# A lower bound from separate bonds, with squares for the couplings between them: two C–H σ bonds and one empty orbital of the molecule [CH3][Be][Cl]

The molecule CH₃BeCl (SMILES [CH3][Be][Cl]). Bond lengths in Å: C–H5, C–H6 1.09. We keep 4 electrons in 5 atom-centred combinations of RHF/6-31G* orbitals, and freeze the other 26. They are 1 = sp(C→H5), 2 = s(H5), 3 = sp(C→H6), 4 = s(H6), 5 = p(Be). Only the Coulomb integrals (pp|qq) and the larger exchange integrals (pq|pq) are kept, and the mean field of the others is included in h. Off-diagonal elements of h that are smaller than 20 millihartree are dropped.

H = Σ h_pq E_pq + ½ Σ (pq|rs) (E_pq E_rs − δ_qr E_ps), where E_pq = a†_p↑ a_q↑ + a†_p↓ a_q↓. It is defined by these rounded integrals, in millihartree, with h_pq = h_qp and (pq|rs) = (qp|rs) = (rs|pq). Any others are zero.
h11 = −1929, h22 = −1489, h33 = −1930, h44 = −1493, h55 = −730, h12 = −406, h13 = −52, h14 = −60, h15 = 33, h23 = −60, h24 = −53, h34 = −403, h35 = −80
(11|11) = 781, (11|22) = 491, (11|33) = 648, (11|44) = 379, (11|55) = 244, (22|22) = 816, (22|33) = 381, (22|44) = 270, (22|55) = 195, (33|33) = 790, (33|44) = 494, (33|55) = 246, (44|44) = 822, (44|55) = 200, (55|55) = 366
(13|13) = 67

Proved bounds are rounded outwards, the gaps between them come from the printed numbers, and a number after “at most” is rounded up. Means, estimates and other approximate numbers below are rounded one at a time, so a list of them can miss its exact total in the last digit, and one that shows as zero may just be small. The bounds and gains that are used to compare choices come from unrounded coefficients, so a proof with rounded ones can differ from them. Choices that are combined are tuned again together, so their gains do not simply add.

The aim is to bound the lowest energy E of 4 electrons from below, while solving nothing larger than two orbitals. Write E12 for E_pq with p = 1 and q = 2, n1 = E11, T12 = E12 + E21, d1 = n1 (n1 − 1)/2 for double occupation, and |X|² = X†X.

An exchange integral K = (pq|pq) contributes −½ K n_p n_q − 2K S_p·S_q + K P_pq to H, where S_p is the spin in orbital p and P_pq = (E_pq² + E_qp²)/2 moves a pair. Between fragments, count its first term as part of the Coulomb repulsion.

## Choosing the fragments

Keep together pairs of orbitals that form bonds in the Hartree–Fock state, and give each fragment the number of electrons that it has there, rounded:
A: orbitals 1 and 2, joined by h12 = −406, with two electrons
B: orbitals 3 and 4, joined by h34 = −403, with two electrons
C: orbital 5, with no electrons
Solving each bond in the mean field of the rest gives occupations near m = (1.1, 0.9, 1.1, 0.9, 0). The potential that these put on each orbital from the other fragments is (1017.05, 662.1, 1018.85, 659.9, 894.5). Measure each fragment's excess of electrons Q, and each bond's dipole D, from them:
QA = n1 + n2 − 2, QB = n3 + n4 − 2, QC = n5
DA = (n1 − n2)/2 − 0.1, DB = (n3 − n4)/2 − 0.1

Then, with the mean field's double counting as the constant,
H = −1714.645 + HA + HB + HC + W − 52 T13 − 60 T14 + 33 T15 − 60 T23 − 53 T24 − 80 T35 − 134 S1·S3 + 67 P13
HA = −911.95 n1 − 826.9 n2 + 781 d1 + 816 d2 + 491 n1 n2 − 406 T12
HB = −911.15 n3 − 833.1 n4 + 790 d3 + 822 d4 + 494 n3 n4 − 403 T34
HC = 164.5 n5 + 366 d5
W = 411.125 QA QB + 219.5 QA QC + 173.25 QA DB + 223 QB QC + 171.25 QB DA + 49 QC DA + 46 QC DB + 124.5 DA DB

## A trial state

Each bond's lowest singlet comes from a 3 × 3 matrix. With the electrons created in the order of their orbitals, up before down, the fragments' states are close to
φA = 46|20⟩ + 50|↑↓⟩ − 50|↓↑⟩ + 37|02⟩, with ⟨HA⟩ ≈ −1924.9 and ⟨DA²⟩ ≈ 0.40
φB = 46|20⟩ + 50|↑↓⟩ − 50|↓↑⟩ + 37|02⟩, with ⟨HB⟩ ≈ −1918.8 and ⟨DB²⟩ ≈ 0.40
φC = |0⟩, with ⟨HC⟩ ≈ 0.0
From the unrounded means, their product Φ has an energy of about −5558.3. Mixing in a little of what the couplings do to it, in amounts that are tuned numerically with the whole of H, gives
ψ = (1 − 0.06 DA DB + 0.02 E14 + 0.03 E23 + 0.02 E32 + 0.03 E41 − 0.05 E51 − 0.03 E52 + 0.1 E53 + 0.05 E54) Φ
and summing exactly over its determinants shows that E ≤ −5575.8.

## A first bound

Each T lies between −2 and 2, so the hops between fragments contribute at least −676. Each P_pq − 2 S_p·S_q is at least −1, as its two parts act on different occupations, so the exchange contributes at least −67. W has only cross terms, and since 2xy ≥ −x² − y², it becomes a sum of squares once enough of each Q² and D² is added. What is added is subtracted from that fragment's Hamiltonian. The amounts are tuned numerically. A Q² costs nothing so long as the fragment still prefers its own number of electrons, but a D² costs its mean value, so the tuning keeps those small.

Completing squares exactly, with the last Q eliminated, confirms that
W + 497 QA² + 496 QB² + QC² + 88 DA² + 89 DB² ≥ 0.
Subtract from each fragment's Hamiltonian all the terms that were added for it to complete squares, and also μQ, with μ = 21, which changes nothing as the Q add up to zero. Its lowest levels with each number of electrons, rounded down, are then these.

| fragment | 0 | 1 | 2 | 3 | 4 |
| --- | --- | --- | --- | --- | --- |
| A | −1946.9 | −1775.8 | −1961.8 | −1777.9 | −1947.6 |
| B | −1942.9 | −1774.4 | −1956.1 | −1768.2 | −1927.4 |
| C | 0.0 | 142.5 | 649.0 | none | none |

Adding the lowest of each gives E ≥ −1714.645 − 676 − 67 − 1961.8 − 1956.1 = −6375.545.

The lower bound is at most 799.8 below the upper bound. Evaluating each nonnegative part in ψ shows where that slack lies.

| part | slack |
| --- | --- |
| the bound on the hops | 642.8 |
| the bound on the exchange | 67.0 |
| the quadratic form | 76.6 |
| fragment A, above its lowest level | 3.2 |
| fragment B, above its lowest level | 6.0 |
| fragment C, above its lowest level | 4.1 |
| rounding of the total and of the rows above | 0.1 |

## What to improve

The couplings lower the energy from Φ to ψ by only about 17.5, as they act at second order, while this bound pays for them at first order. The cure is to use squares whose large part gives zero on Φ.

For the hops, it may help to use each bond's bonding and antibonding orbitals, which are nearly full and nearly empty unless the bond is stretched. Name them after the bond, with a star for antibonding. Before normalizing, simple ones are
A = (1, 1) and A* = (1, −1) on orbitals 1 and 2, with ⟨nA*⟩ ≈ 0.02 in φA
B = (1, 1) and B* = (1, −1) on orbitals 3 and 4, with ⟨nB*⟩ ≈ 0.02 in φB
Between the normalized orbitals, the hops are
−112.5 T(A, B) + 0.5 T(A, B*) + 0.5 T(A*, B) + 7.5 T(A*, B*) + (33/√2) T(A, 5) + (33/√2) T(A*, 5) − (80/√2) T(B, 5) − (80/√2) T(B*, 5)

With the best coefficients, better squares would gain this much (computed, not proved).

| better squares for | gain |
| --- | --- |
| the hops as they stand | 366.7 |
| the hops in terms of bonding and antibonding orbitals | 623.1 |
| the exchange | 53.6 |
| the dipoles | 70.1 |

Combined with the exchange and the dipoles, the two ways of treating the hops would gain about 535.2 and 765.3 in all, when tuned together. Treat the hops in terms of bonding and antibonding orbitals, the exchange and the dipoles.

Besides rounding, two things can make a proof fall short: its tuning leaves safety margins, and it doesn't split a coupling between two fragments if either unrounded part would be under a fifth of it.

## Squares for the hops that Pauli's principle blocks

A hop τ T between two nearly full orbitals p and q can hardly act. Summing over spin, |α a_p† − τ a_q†|²/α = τ T_pq + α (2 − n_p) + (τ²/α)(2 − n_q), in which both new terms nearly vanish on Φ. Between two nearly empty orbitals, use |α a_p + τ a_q|²/α in the same way. With α tuned, and rounding up,
−112.5 T(A, B) + 117(2 − nA) + 108.2(2 − nB) ≥ 0
7.5 T(A*, B*) + 7 nA* + 8.1 nB* ≥ 0
(33/√2) T(A*, 5) + 21.7 nA* + 25.1 n5 ≥ 0
−(80/√2) T(B*, 5) + 56.9 nB* + 56.3 n5 ≥ 0

## Squares for the charge transfer

Let [Q > 0] and [Q < 0] project on too many and too few electrons in the fragment of orbital p. Removing an electron from p either starts from Q > 0 or ends at Q < 0, so, summing over spin,
|α a_p [Q > 0] + τ a_q|²/α + |α′ a_p† [Q < 0] − τ a_q†|²/α′ = τ T_pq + α n_p [Q > 0] + (τ²/α) n_q + α′ (2 − n_p) [Q < 0] + (τ²/α′)(2 − n_q).
The terms with α and α′ act only on ionized fragments, whose levels have room to come down. A hop's coefficient can be split into a part τ for each of its ends, to use the room in both fragments. With tuned values, and rounding up,
0.5 T(A, B*) + 8.1 nB* [QB > 0] + 0.1 nA + 0.5(2 − nB*) [QB < 0] + 0.5(2 − nA) ≥ 0
0.5 T(A*, B) + 8.3 nA* [QA > 0] + 0.1 nB + 0.8(2 − nA*) [QA < 0] + 0.4(2 − nB) ≥ 0
(33/√2) T(A, 5) + 52 nA [QA > 0] + 10.5 n5 + 167(2 − nA) [QA < 0] + 3.3(2 − n5) ≥ 0
−(80/√2) T(B, 5) + 116 nB [QB > 0] + 27.6 n5 + 331(2 − nB) [QB < 0] + 9.7(2 − n5) ≥ 0

## Squares for the exchange

The spin S_p of one orbital in a bond turns the bond's singlet into its triplet. So does the anti-Hermitian spin current S_pq − S_qp, where S_pq = ½ a_p† σ a_q with σ the Pauli matrices. A combination Y of the two annihilates the singlet if, apart from its sign, the current's coefficient is the covalent amplitude divided by the sum of the ionic ones. Rounding that gives
Y1 = S1 − 0.6(S12 − S21)

For a spin S_r in another fragment, summing over components, |α Y_p + ½ τ S_r|²/α = τ S_p·S_r + α |Y_p|² + (τ²/4α) S_r², and α can grow until an excited level of p's fragment comes down to its ground state. With tuned values, and rounding up,
−134 S1·S3 + 266|Y1|² + 16.9 S3² ≥ 0

Removing a pair from orbital p, with b_p = a_p↓ a_p↑, either starts from Q > 0 in its fragment or ends at Q < −1. With brackets for the projectors on these, and e_p = 1 − n_p + d_p for an empty orbital, the squares |α b_p [Q > 0] + τ b_q|²/α + |α′ b_p† [Q < −1] + τ b_q†|²/α′ give, after rounding up,
48 P13 + 314 d1 [QA > 0] + 7.4 d3 + 449 e1 [QA < −1] + 5.2 e3 ≥ 0
19 P13 + 129 d3 [QB > 0] + 2.8 d1 + 137 e3 [QB < −1] + 2.7 e1 ≥ 0

## Squares for the dispersion

Give half of each product of two dipoles to each of its bonds. The terms of W with a dipole are then Σ D V, where the fields are
VA = 171.25 QB + 49 QC + 62.25 DB
VB = 173.25 QA + 46 QC + 62.25 DA
D doesn't vanish on a bond's state φ, but the anti-Hermitian current E_pq − E_qp excites φ in nearly the same way. So R = D + y (E_pq − E_qp) nearly annihilates it, when y minimizes the length of Rφ:
RA = DA − 0.41(E12 − E21), with ⟨|RA|²⟩ ≈ 0.000 in φA
RB = DB − 0.41(E34 − E43), with ⟨|RB|²⟩ ≈ 0.000 in φB
The current drops out of the cross term of the square w |R + V/2w|² = w |R|² + D V + V²/4w, because it commutes with V. That replaces D V by −V²/4w, a polarization energy, and subtracts w |R|² from the bond's Hamiltonian. So w can grow until that brings one of the bond's other levels down to φ. Tuning all the coefficients together gives w = 315 for A and w = 354 for B. What is left of W is its terms with two Q, which we call W′.

## The improved bound

Completing squares exactly, with the last Q eliminated, confirms that
W′ − VA²/1260 − VB²/1416 + 250 QA² + 251 QB² + 6 DA² + 7 DB² ≥ 0.
Subtract from each fragment's Hamiltonian all the terms that were added for it to complete squares, and also μQ, with μ = 54, which changes nothing as the Q add up to zero. Its lowest levels with each number of electrons, rounded down, are then these.

| fragment | 0 | 1 | 2 | 3 | 4 |
| --- | --- | --- | --- | --- | --- |
| A | −1917.6 | −1926.0 | −1933.1 | −1927.4 | −1523.0 |
| B | −1922.1 | −1933.1 | −1937.4 | −1932.6 | −1531.0 |
| C | −26.0 | −22.0 | 348.0 | none | none |

Adding the lowest of each gives E ≥ −1714.645 − 1933.1 − 1937.4 − 26 = −5611.145.

The lower bound is at most 35.4 below the upper bound. Evaluating each nonnegative part in ψ shows where that slack lies.

| part | slack |
| --- | --- |
| the squares for T(A, B) | 5.0 |
| the squares for T(A, B*) | 0.2 |
| the squares for T(A*, B) | 0.2 |
| the squares for T(A*, B*) | 0.3 |
| the squares for T(A, 5) | 2.8 |
| the squares for T(A*, 5) | 0.9 |
| the squares for T(B, 5) | 4.0 |
| the squares for T(B*, 5) | 1.7 |
| the squares for S1·S3 | 7.8 |
| the squares for P13 | 3.8 |
| the square with RA | 0.8 |
| the square with RB | 0.6 |
| the quadratic form | 3.3 |
| fragment A, above its lowest level | 2.0 |
| fragment B, above its lowest level | 1.7 |
| fragment C, above its lowest level | 0.1 |
| rounding of the total and of the rows above | 0.2 |

## Result

So, rounding outwards, −5611.2 ≤ E ≤ −5575.8 is proved for this Hamiltonian. The window is 35.4 millihartree wide. Diagonalizing in floating point gives E ≈ −5577.3, which isn't part of the proof.

# The same method for 6 electrons in 5 orbitals of morpholine

Morpholine (C₄H₉NO, SMILES C1COCCN1, with its heavy atoms numbered from the left). Bond lengths in Å: C5–N 1.45; C5–H14 1.09. We keep 6 electrons in 5 atom-centred combinations of RHF/6-31G orbitals, and freeze the other 42. They are 1 = sp(C5→N), 2 = sp(N→C5), 3 = sp(C5→H14), 4 = s(H14), 5 = sp(N). Only the Coulomb integrals (pp|qq) and the larger exchange integrals (pq|pq) are kept, and the mean field of the others is included in h. Off-diagonal elements of h that are smaller than 20 millihartree are dropped.

H = Σ h_pq E_pq + ½ Σ (pq|rs) (E_pq E_rs − δ_qr E_ps), where E_pq = a†_p↑ a_q↑ + a†_p↓ a_q↓. It is defined by these rounded integrals, in units of 10 millihartree, with h_pq = h_qp and (pq|rs) = (qp|rs) = (rs|pq). Any others are zero.
h11 = −268, h22 = −307, h33 = −254, h44 = −195, h55 = −274, h12 = −46, h13 = −4, h14 = −5, h15 = −6, h23 = −6, h24 = −4, h25 = −6, h34 = −41, h35 = −3
(11|11) = 77, (11|22) = 51, (11|33) = 65, (11|44) = 38, (11|55) = 37, (22|22) = 93, (22|33) = 38, (22|44) = 26, (22|55) = 65, (33|33) = 80, (33|44) = 49, (33|55) = 30, (44|44) = 82, (44|55) = 23, (55|55) = 72
(13|13) = 7, (25|25) = 6

The aim is to bound the lowest energy E of 6 electrons from below, while solving nothing larger than two orbitals.

## Choosing the fragments

Keep together pairs of orbitals that form bonds in the Hartree–Fock state, and give each fragment the number of electrons that it has there, rounded:
A: orbitals 1 and 2, joined by h12 = −46, with two electrons
B: orbitals 3 and 4, joined by h34 = −41, with two electrons
C: orbital 5, with two electrons
Solving each bond in the mean field of the rest gives occupations near m = (0.9, 1.1, 1.1, 0.9, 2). The potential that these put on each orbital from the other fragments is (175.85, 189.2, 157.15, 108.8, 155.2). Measure each fragment's excess of electrons Q, and each bond's dipole D, from them:
QA = n1 + n2 − 2, QB = n3 + n4 − 2, QC = n5 − 2
DA = (n1 − n2)/2 + 0.1, DB = (n3 − n4)/2 − 0.1

Then, with the mean field's double counting as the constant,
H = −473.785 + HA + HB + HC + W − 4 T13 − 5 T14 − 6 T15 − 6 T23 − 4 T24 − 6 T25 − 3 T35 − 14 S1·S3 + 7 P13 − 12 S2·S5 + 6 P25
HA = −92.15 n1 − 117.8 n2 + 77 d1 + 93 d2 + 51 n1 n2 − 46 T12
HB = −96.85 n3 − 86.2 n4 + 80 d3 + 82 d4 + 49 n3 n4 − 41 T34
HC = −118.8 n5 + 72 d5
W = 40.875 QA QB + 49.5 QA QC + 17.75 QA DB + 26.5 QB QC + 17.75 QB DA − 25 QC DA + 7 QC DB + 11.5 DA DB

## A trial state

Each bond's lowest singlet comes from a 3 × 3 matrix. With the electrons created in the order of their orbitals, up before down, the fragments' states are close to
φA = 36|20⟩ + 50|↑↓⟩ − 50|↓↑⟩ + 49|02⟩, with ⟨HA⟩ ≈ −236.66 and ⟨DA²⟩ ≈ 0.41
φB = 47|20⟩ + 50|↑↓⟩ − 50|↓↑⟩ + 37|02⟩, with ⟨HB⟩ ≈ −202.14 and ⟨DB²⟩ ≈ 0.41
φC = |2⟩, with ⟨HC⟩ ≈ −165.60
From the unrounded means, their product Φ has an energy of about −1078.18. Mixing in a little of what the couplings do to it, in amounts that are tuned numerically with the whole of H, gives
ψ = (1 − 0.05 DA DB + 0.02 E14 + 0.02 E15 + 0.02 E23 + 0.02 E32 + 0.02 E35 + 0.02 E41) Φ
and summing exactly over its determinants shows that E ≤ −1078.37.

## A first bound

Each T lies between −2 and 2, so the hops between fragments contribute at least −68. Each P_pq − 2 S_p·S_q is at least −1, as its two parts act on different occupations, so the exchange contributes at least −13.

Completing squares exactly, with the last Q eliminated, confirms that
W + 49.8 QA² + 49.9 QB² + 40 QC² + 13.8 DA² + 7.7 DB² ≥ 0.
Subtract from each fragment's Hamiltonian all the terms that were added for it to complete squares, and also μQ, with μ = −2, which changes nothing as the Q add up to zero. Its lowest levels with each number of electrons, rounded down, are then these.

| fragment | 0 | 1 | 2 | 3 | 4 |
| --- | --- | --- | --- | --- | --- |
| A | −203.34 | −207.77 | −242.51 | −225.45 | −241.24 |
| B | −203.68 | −186.68 | −205.34 | −186.86 | −203.78 |
| C | −164.00 | −160.80 | −165.60 | none | none |

Adding the lowest of each gives E ≥ −473.785 − 68 − 13 − 242.51 − 205.34 − 165.6 = −1168.235.

The lower bound is at most 89.87 below the upper bound.

| part | slack |
| --- | --- |
| the bound on the hops | 67.84 |
| the bound on the exchange | 13.00 |
| the quadratic form | 8.65 |
| fragment A, above its lowest level | 0.25 |
| fragment B, above its lowest level | 0.11 |
| fragment C, above its lowest level | 0.00 |
| rounding of the total and of the rows above | 0.02 |

## What to improve

The couplings lower the energy from Φ to ψ by only about 0.19, as they act at second order, while this bound pays for them at first order.

For the hops, it may help to use each bond's bonding and antibonding orbitals, which are nearly full and nearly empty unless the bond is stretched. Before normalizing, simple ones are
A = (1, 1) and A* = (1, −1) on orbitals 1 and 2, with ⟨nA*⟩ ≈ 0.02 in φA
B = (1, 1) and B* = (1, −1) on orbitals 3 and 4, with ⟨nB*⟩ ≈ 0.02 in φB
Between the normalized orbitals, the hops are
−9.5 T(A, B) − 0.5 T(A, B*) + 0.5 T(A*, B) + 1.5 T(A*, B*) − (12/√2) T(A, 5) − (3/√2) T(B, 5) − (3/√2) T(B*, 5)

With the best coefficients, better squares would gain this much (computed, not proved).

| better squares for | gain |
| --- | --- |
| the hops as they stand | 41.61 |
| the hops in terms of bonding and antibonding orbitals | 65.80 |
| the exchange | 11.67 |
| the dipoles | 8.58 |

Combined with the exchange and the dipoles, the two ways of treating the hops would gain about 65.35 and 86.94 in all, when tuned together. Treat the hops in terms of bonding and antibonding orbitals, the exchange and the dipoles.

## Squares for the hops that Pauli's principle blocks

With α tuned, and rounding up,
−9.5 T(A, B) + 8.52(2 − nA) + 10.6(2 − nB) ≥ 0
1.5 T(A*, B*) + 1.5 nA* + 1.5 nB* ≥ 0
−(12/√2) T(A, 5) + 4.68(2 − nA) + 15.4(2 − n5) ≥ 0
−(3/√2) T(B, 5) + 1.33(2 − nB) + 3.4(2 − n5) ≥ 0

## Squares for the charge transfer

With tuned values, and rounding up,
−0.5 T(A, B*) + 0.95 nA [QA > 0] + 0.27 nB* + 17(2 − nA) [QA < 0] + 0.02(2 − nB*) ≥ 0
0.5 T(A*, B) + 0.81 nB [QB > 0] + 0.31 nA* + 16(2 − nB) [QB < 0] + 0.02(2 − nA*) ≥ 0
−(3/√2) T(B*, 5) + 25 nB* [QB > 0] + 0.18 n5 + 6.9(2 − nB*) [QB < 0] + 0.66(2 − n5) ≥ 0

## Squares for the exchange

The spin S_p of one orbital in a bond turns the bond's singlet into its triplet. So does the anti-Hermitian spin current S_pq − S_qp, where S_pq = ½ a_p† σ a_q with σ the Pauli matrices. A combination Y of the two annihilates the singlet if, apart from its sign, the current's coefficient is the covalent amplitude divided by the sum of the ionic ones. Rounding that gives
Y1 = S1 − 0.59(S12 − S21)
Y2 = S2 + 0.59(S12 − S21)
Y3 = S3 − 0.6(S34 − S43)

The spin of a filled or empty orbital gives zero on Φ as it is, so there Y_p = S_p. With tuned values, and rounding up,
−8 S1·S3 + 31|Y1|² + 0.52 S3² ≥ 0
−6 S1·S3 + 23|Y3|² + 0.4 S1² ≥ 0
−12 S2·S5 + 5.33|Y2|² + 6.76 S5² ≥ 0

Removing a pair from orbital p, with b_p = a_p↓ a_p↑, either starts from Q > 0 in its fragment or ends at Q < −1. With brackets for the projectors on these, and e_p = 1 − n_p + d_p for an empty orbital, the squares |α b_p [Q > 0] + τ b_q|²/α + |α′ b_p† [Q < −1] + τ b_q†|²/α′ give
4 P13 + 26 d1 [QA > 0] + 0.62 d3 + 51 e1 [QA < −1] + 0.32 e3 ≥ 0
3 P13 + 10 d3 [QB > 0] + 0.9 d1 + 55 e3 [QB < −1] + 0.17 e1 ≥ 0
6 P25 + 26 e5 [QC < −1] + 1.39 e2 ≥ 0

## Squares for the dispersion

The terms of W with a dipole are then Σ D V, where the fields are
VA = 17.75 QB − 25 QC + 5.75 DB
VB = 17.75 QA + 7 QC + 5.75 DA
D doesn't vanish on a bond's state φ, but the anti-Hermitian current E_pq − E_qp excites φ in nearly the same way. So R = D + y (E_pq − E_qp) nearly annihilates it, when y minimizes the length of Rφ:
RA = DA − 0.42(E12 − E21), with ⟨|RA|²⟩ ≈ 0.001 in φA
RB = DB − 0.42(E34 − E43), with ⟨|RB|²⟩ ≈ 0.000 in φB
Tuning all the coefficients together gives w = 34.1 for A and w = 26.2 for B.

## The improved bound

Completing squares exactly, with the last Q eliminated, confirms that
W′ − VA²/136.4 − VB²/104.8 + 32.9 QA² + 21.5 QB² + 27.4 QC² + 0.5 DA² + 0.7 DB² ≥ 0.
Subtract from each fragment's Hamiltonian all the terms that were added for it to complete squares, and also μQ, with μ = 5, which changes nothing as the Q add up to zero. Its lowest levels with each number of electrons, rounded down, are then these.

| fragment | 0 | 1 | 2 | 3 | 4 |
| --- | --- | --- | --- | --- | --- |
| A | −234.95 | −219.26 | −238.13 | −237.19 | −220.27 |
| B | −201.29 | −201.99 | −203.39 | −202.10 | −170.15 |
| C | −164.52 | −165.91 | −165.96 | none | none |

Adding the lowest of each gives E ≥ −473.785 − 238.13 − 203.39 − 165.96 = −1081.265.

The lower bound is at most 2.90 below the upper bound.

| part | slack |
| --- | --- |
| the squares for T(A, B) | 0.41 |
| the squares for T(A, B*) | 0.05 |
| the squares for T(A*, B) | 0.05 |
| the squares for T(A*, B*) | 0.07 |
| the squares for T(A, 5) | 0.08 |
| the squares for T(B, 5) | 0.04 |
| the squares for T(B*, 5) | 0.26 |
| the squares for S1·S3 | 0.41 |
| the squares for P13 | 0.40 |
| the squares for S2·S5 | 0.01 |
| the squares for P25 | 0.21 |
| the square with RA | 0.08 |
| the square with RB | 0.06 |
| the quadratic form | 0.27 |
| fragment A, above its lowest level | 0.30 |
| fragment B, above its lowest level | 0.21 |
| fragment C, above its lowest level | 0.00 |
| rounding of the total and of the rows above | −0.01 |

## Result

So, rounding outwards, −1081.27 ≤ E ≤ −1078.37 is proved for this Hamiltonian. The window is 2.90 wide (about 29 millihartree). Diagonalizing in floating point gives E ≈ −1078.57, which isn't part of the proof.